Which solvable potential comes closest to a Coulomb-plus-square-root potential for strangeonium?

In the continuum in three dimensions, H = −2∇² + V(r), in GeV and GeV⁻¹, for two quarks of mass 0.5, with V(r) = −0.35/r + 0.7√r. With n radial nodes, bound the levels (n = 0, ℓ = 3), (n = 1, ℓ = 2), (n = 0, ℓ = 4) and (n = 0, ℓ = 6) by pointwise comparison with solvable potentials. Errors, in brackets, are relative to the kinetic energy.

Bounds are rounded outwards (lower ones down, upper ones up). Errors and the gap come from the printed numbers.

Let U be V plus the centrifugal term. If U − W ≥ c everywhere, min–max puts each level above c plus W's level, and U − W ≤ c puts it below. Each c is proved in interval arithmetic, for rounded parameters. Only some of the forms tried are listed. On each side the last is the best, leaving aside any that barely improves on a simpler one. Errors are measured from the middle of the node count's interval.

For n = 0, ℓ = 3, U = −0.35/r + 0.7√r + 24/r², and a validated node count gives 2.50725 < E < 2.50726, with a kinetic energy near 0.528.
- The Coulomb form, W = 2[s(s − 1)/r² − b/r], has the level 2[−b²/(2n + 2s)²]. With s = 4 and b = 4.04: W = 24/r² − 8.08/r and U − W ≥ 2.9459, tightest at r ≈ 7.9. Adding 2[−(4.04/8)²] ≈ −0.5101 gives E ≥ 2.435 (14%).
- The Pöschl–Teller form, W = 2[α²s(s − 1)/sinh²(αr) − α²b(b + 1) sech²(αr)], has the level 2[−α²(b − s − 2n)²] if b > s + 2n. With α = 0.08, s = 3.56 and b = 11.1: W = 0.11665408/sinh²(0.08r) − 1.719168 sech²(0.08r) and U − W ≥ 3.23063, tightest at r ≈ 5.9. Adding 2[−(0.08·7.54)²] ≈ −0.72770 gives E ≥ 2.5029 (0.82%).
- From below, the search found no gain from moving s away from 4 in the Coulomb form.
- The oscillator form, W = 2[s(s − 1)/r² + b²r²], has the level 2[b(4n + 2s + 1)]. With s = 4 and b = 0.0593: W = 24/r² + 0.00703298r² and U − W ≤ 1.4922, tightest at r ≈ 8.8. Adding 2[0.0593·9] ≈ 1.0674 gives E ≤ 2.560 (10%).
- The trigonometric Rosen–Morse form, W = 2[s(s − 1)α²/sin²(αr) − bα cot(αr)], has the level 2[−b²/(2n + 2s)² + α²(n + s)²] inside a wall at π/α. With α = 0.11, s = 4.87 and b = 4.28: W = 0.45609498/sin²(0.11r) − 0.9416 cot(0.11r) and U − W ≤ 2.3236, tightest at r ≈ 5.6 and 10. Adding 2[0.5357² − (4.28/9.74)²] ≈ 0.18776 gives E ≤ 2.5114 (0.79%).
- From above, the search found no gain from moving s away from 4 in the oscillator form.
The gap is 1.6%. This is how far the two best curves lie from U:
r | 4.4 | 6.2 | 8.3 | 11 | 14
probability inside r | 2% | 15% | 49% | 86% | 98%
Pöschl–Teller, below | 0.01687 | 0.00015 | 0.00217 | 0.00168 | 0.02174
trigonometric Rosen–Morse, above | 0.01045 | 0.00095 | 0.00157 | 0.00118 | 0.03451

For n = 1, ℓ = 2, U = −0.35/r + 0.7√r + 12/r², and a validated node count gives 2.6498 < E < 2.6499, with a kinetic energy near 0.557.
- Coulomb, with s = 3 and b = 4.06: W = 12/r² − 8.12/r and U − W ≥ 2.951, tightest at r ≈ 7.9. Adding 2[−(4.06/8)²] ≈ −0.5151 gives E ≥ 2.435 (39%).
- Pöschl–Teller, with α = 0.082, s = 2.6 and b = 11.3: W = 0.05594368/sinh²(0.082r) − 1.86913752 sech²(0.082r) and U − W ≥ 3.2409, tightest at r ≈ 4.2 and 12. Adding 2[−(0.082·6.7)²] ≈ −0.6037 gives E ≥ 2.637 (2.3%).
- Oscillator, with s = 3 and b = 0.0522: W = 12/r² + 0.00544968r² and U − W ≤ 1.6345, tightest at r ≈ 10. Adding 2[0.0522·11] ≈ 1.1484 gives E ≤ 2.783 (24%).
- Trigonometric Rosen–Morse, with α = 0.11, s = 3.96 and b = 4.08: W = 0.28366272/sin²(0.11r) − 0.8976 cot(0.11r) and U − W ≤ 2.407, tightest at r ≈ 4.2 and 12. Adding 2[0.5456² − (4.08/9.92)²] ≈ 0.25704 gives E ≤ 2.665 (2.7%).

For n = 0, ℓ = 4, U = −0.35/r + 0.7√r + 40/r², and a validated node count gives 2.73724 < E < 2.73725, with a kinetic energy near 0.570.
- Coulomb, with s = 5 and b = 5.3: W = 40/r² − 10.6/r and U − W ≥ 3.2364, tightest at r ≈ 9.5. Adding 2[−(5.3/10)²] ≈ −0.5618 gives E ≥ 2.674 (11%).
- Pöschl–Teller, with α = 0.068, s = 4.5 and b = 13.7: W = 0.145656/sinh²(0.068r) − 1.86245472 sech²(0.068r) and U − W ≥ 3.51651, tightest at r ≈ 12. Adding 2[−(0.068·9.2)²] ≈ −0.78275 gives E ≥ 2.7337 (0.62%).
- Oscillator, with s = 5 and b = 0.0521: W = 40/r² + 0.00542882r² and U − W ≤ 1.6367, tightest at r ≈ 10. Adding 2[0.0521·11] ≈ 1.1462 gives E ≤ 2.783 (8.0%).
- Trigonometric Rosen–Morse, with α = 0.089, s = 6.18 and b = 5.9: W = 0.5071404408/sin²(0.089r) − 1.0502 cot(0.089r) and U − W ≤ 2.59053, tightest at r ≈ 7.2 and 12. Adding 2[0.55002² − (5.9/12.36)²] ≈ 0.14933 gives E ≤ 2.7399 (0.47%).

For n = 0, ℓ = 6, U = −0.35/r + 0.7√r + 84/r², and a validated node count gives 3.12528 < E < 3.12529, with a kinetic energy near 0.642.
- Coulomb, with s = 7 and b = 7.87: W = 84/r² − 15.74/r and U − W ≥ 3.706, tightest at r ≈ 12. Adding 2[−(7.87/14)²] ≈ −0.63201 gives E ≥ 3.073 (8.1%).
- Pöschl–Teller, with α = 0.051, s = 6.28 and b = 19.6: W = 0.1724899968/sinh²(0.051r) − 2.10035952 sech²(0.051r) and U − W ≥ 4.04653, tightest at r ≈ 10. Adding 2[−(0.051·13.32)²] ≈ −0.92295 gives E ≥ 3.1235 (0.28%).
- Oscillator, with s = 7 and b = 0.0436: W = 84/r² + 0.00380192r² and U − W ≤ 1.8545, tightest at r ≈ 13. Adding 2[0.0436·15] ≈ 1.3080 gives E ≤ 3.163 (5.9%).
- Trigonometric Rosen–Morse, with α = 0.068, s = 8.64 and b = 8.81: W = 0.6104567808/sin²(0.068r) − 1.19816 cot(0.068r) and U − W ≤ 2.95631, tightest at r ≈ 9.8 and 15. Adding 2[0.58752² − (8.81/17.28)²] ≈ 0.170490004 gives E ≤ 3.1269 (0.25%).

By these comparisons, the step from (n = 0, ℓ = 3) up to (n = 1, ℓ = 2) is between 0.125 and 0.163, which proves their order.